Replacing the long-range repulsion in a 10-dot piece of the triangular lattice by a short-range lower bound

The dots, with one orbital each, lie on a triangular grid:

 1   2           3
   4   5   6   7   8
         9  10

The 15 nearest-neighbour bonds are 1–2, 4–5–6–7–8, 9–10, 1–4, 2–4, 2–5, 3–7, 3–8, 5–9, 6–9, 6–10 and 7–10. The Hamiltonian is H = −t Σ hᵢⱼ + U Σ nᵢ↑nᵢ↓ + Σ Vᵢⱼnᵢnⱼ, where hᵢⱼ = Σσ (c†ᵢσ cⱼσ + h.c.) hops along a bond. Here t = 1 and U = 6, so energies are in units of t. The last sum has each pair of dots once. At r spacings apart, Vᵢⱼ is 3/r rounded to 0.01.

E₀ is the lowest energy of this finite extended Hubbard model with three electrons. How much of the repulsion can a short-range model keep, while staying below it as an operator?

Bounds are rounded outwards (lower ones down, upper ones up), and the uniform repulsion W is rounded down. Errors come from the printed numbers.

Up to one-body terms the repulsion is ½Σᵢⱼ Vᵢⱼnᵢnⱼ, with Vᵢᵢ = U. Some of its rows are:
dot 1: 6.00, 3.00, 0.75, 3.00, 1.73, 1.13, 0.83, 0.65, 1.13, 0.87
dot 2: 3.00, 6.00, 1.00, 3.00, 3.00, 1.73, 1.13, 0.83, 1.50, 1.13
dot 3: 0.75, 1.00, 6.00, 0.83, 1.13, 1.73, 3.00, 3.00, 1.13, 1.50
dot 4: 3.00, 3.00, 0.83, 6.00, 3.00, 1.50, 1.00, 0.75, 1.73, 1.13
dot 5: 1.73, 3.00, 1.13, 3.00, 6.00, 3.00, 1.50, 1.00, 3.00, 1.73
dot 6: 1.13, 1.73, 1.73, 1.50, 3.00, 6.00, 3.00, 1.50, 3.00, 3.00
dot 7: 0.83, 1.13, 3.00, 1.00, 1.50, 3.00, 6.00, 3.00, 1.73, 3.00
dot 8: 0.65, 0.83, 3.00, 0.75, 1.00, 1.50, 3.00, 6.00, 1.13, 1.73

Put xᵢ = nᵢ − ρᵢ, with ρ = (0.32, 0.3, 0.32, 0.32, 0.22, 0.29, 0.34, 0.35, 0.27, 0.27) rounded from the density of H's numerical ground state, so that Σxᵢ = 0; all eigenvalues below are on such neutral vectors. If V − W is positive semidefinite on them, dropping ½x·(V − W)x can only lower the energy. This is Onsager's argument, and it leaves the repulsion W and a one-body potential. The simpler model's ground state, tried in the full H, also gives an upper bound. A uniform on-site W can be as large as V's least eigenvalue, 1.928, whose charge pattern is (0.28, −0.30, 0.02, −0.31, 0.67, −0.37, 0.11, −0.07, −0.26, 0.24). With W = 1.92, the dropped term's mean in H's numerical ground state is spread over V's eigenvectors as follows.

eigenvalue v | ⟨x²⟩ along it | ½(v − 1.92)⟨x²⟩
1.928 | 0.2653 | 0.001
2.067 | 0.3107 | 0.023
2.717 | 0.3013 | 0.120
2.929 | 0.3062 | 0.154
3.030 | 0.3115 | 0.173
3.466 | 0.2853 | 0.221
4.106 | 0.2434 | 0.266
7.081 | 0.1127 | 0.291
10.244 | 0.0504 | 0.210

A small semidefinite program then chooses, for each of three ranges, a W that is positive semidefinite on neutral vectors and makes that mean nearly least, and V − W ⪰ 0 is checked exactly after rounding. The longest-ranged W is not shown. The table has each entry where some W isn't 0.

dot or pair | V | W on-site | W up to one bond
1 | 6.00 | 2.32 | 4.17
2 | 6.00 | 2.72 | 3.91
3 | 6.00 | 2.77 | 4.91
4 | 6.00 | 2.75 | 3.14
5 | 6.00 | 0.74 | 3.64
6 | 6.00 | 2.15 | 3.04
7 | 6.00 | 1.73 | 4.03
8 | 6.00 | 2.90 | 4.76
9 | 6.00 | 2.16 | 3.82
10 | 6.00 | 2.22 | 3.34
1–2 | 3.00 | 0 | 1.21
1–4 | 3.00 | 0 | 0.82
2–4 | 3.00 | 0 | 0.72
2–5 | 3.00 | 0 | 1.03
3–7 | 3.00 | 0 | 1.59
3–8 | 3.00 | 0 | 2.02
4–5 | 3.00 | 0 | 0.65
5–6 | 3.00 | 0 | 0.92
5–9 | 3.00 | 0 | 0.91
6–7 | 3.00 | 0 | 0.79
6–9 | 3.00 | 0 | 0.74
6–10 | 3.00 | 0 | 0.64
7–8 | 3.00 | 0 | 1.52
7–10 | 3.00 | 0 | 0.78
9–10 | 3.00 | 0 | 0.91

Each interacting model's energy is certified by Cholesky factorization in every spin sector, in about 0.01 s. The best determinant found gives −3.436, which is 0.168 above the last row's upper bound. Errors are measured from that bound, as shares of this correlation energy.

W | largest eigenvalue of V − W | dropped term's mean in H's state | Σ⟨nᵢ↑nᵢ↓⟩ in the simpler model | E₀ ≥ | E₀ ≤ | lower bound's error
none (Hartree) | 10.24 | 3.558 | 0.22 | −7.656 | −2.667 | 2412%
uniform on-site | 8.32 | 1.459 | 0.12 | −5.306 | −3.171 | 1013%
on-site | 7.89 | 1.085 | 0.12 | −4.969 | −3.152 | 813%
up to one bond | 3.87 | 0.317 | 0.06 | −3.946 | −3.571 | 204%
up to two bonds | 0.31 | 0.063 | 0.05 | −3.668 | −3.603 | 38%
all of V | 0.00 | 0.000 | 0.05 | −3.605 | −3.604 | –

Cutting V off in the fluctuations x, while keeping the one-body potential, isn't safe. Taking U alone or U and the bonds' Vᵢⱼ as W leaves least eigenvalues of −4.07 and −4.50 in V − W, and gives energies of about −0.722 and −3.441, both above E₀.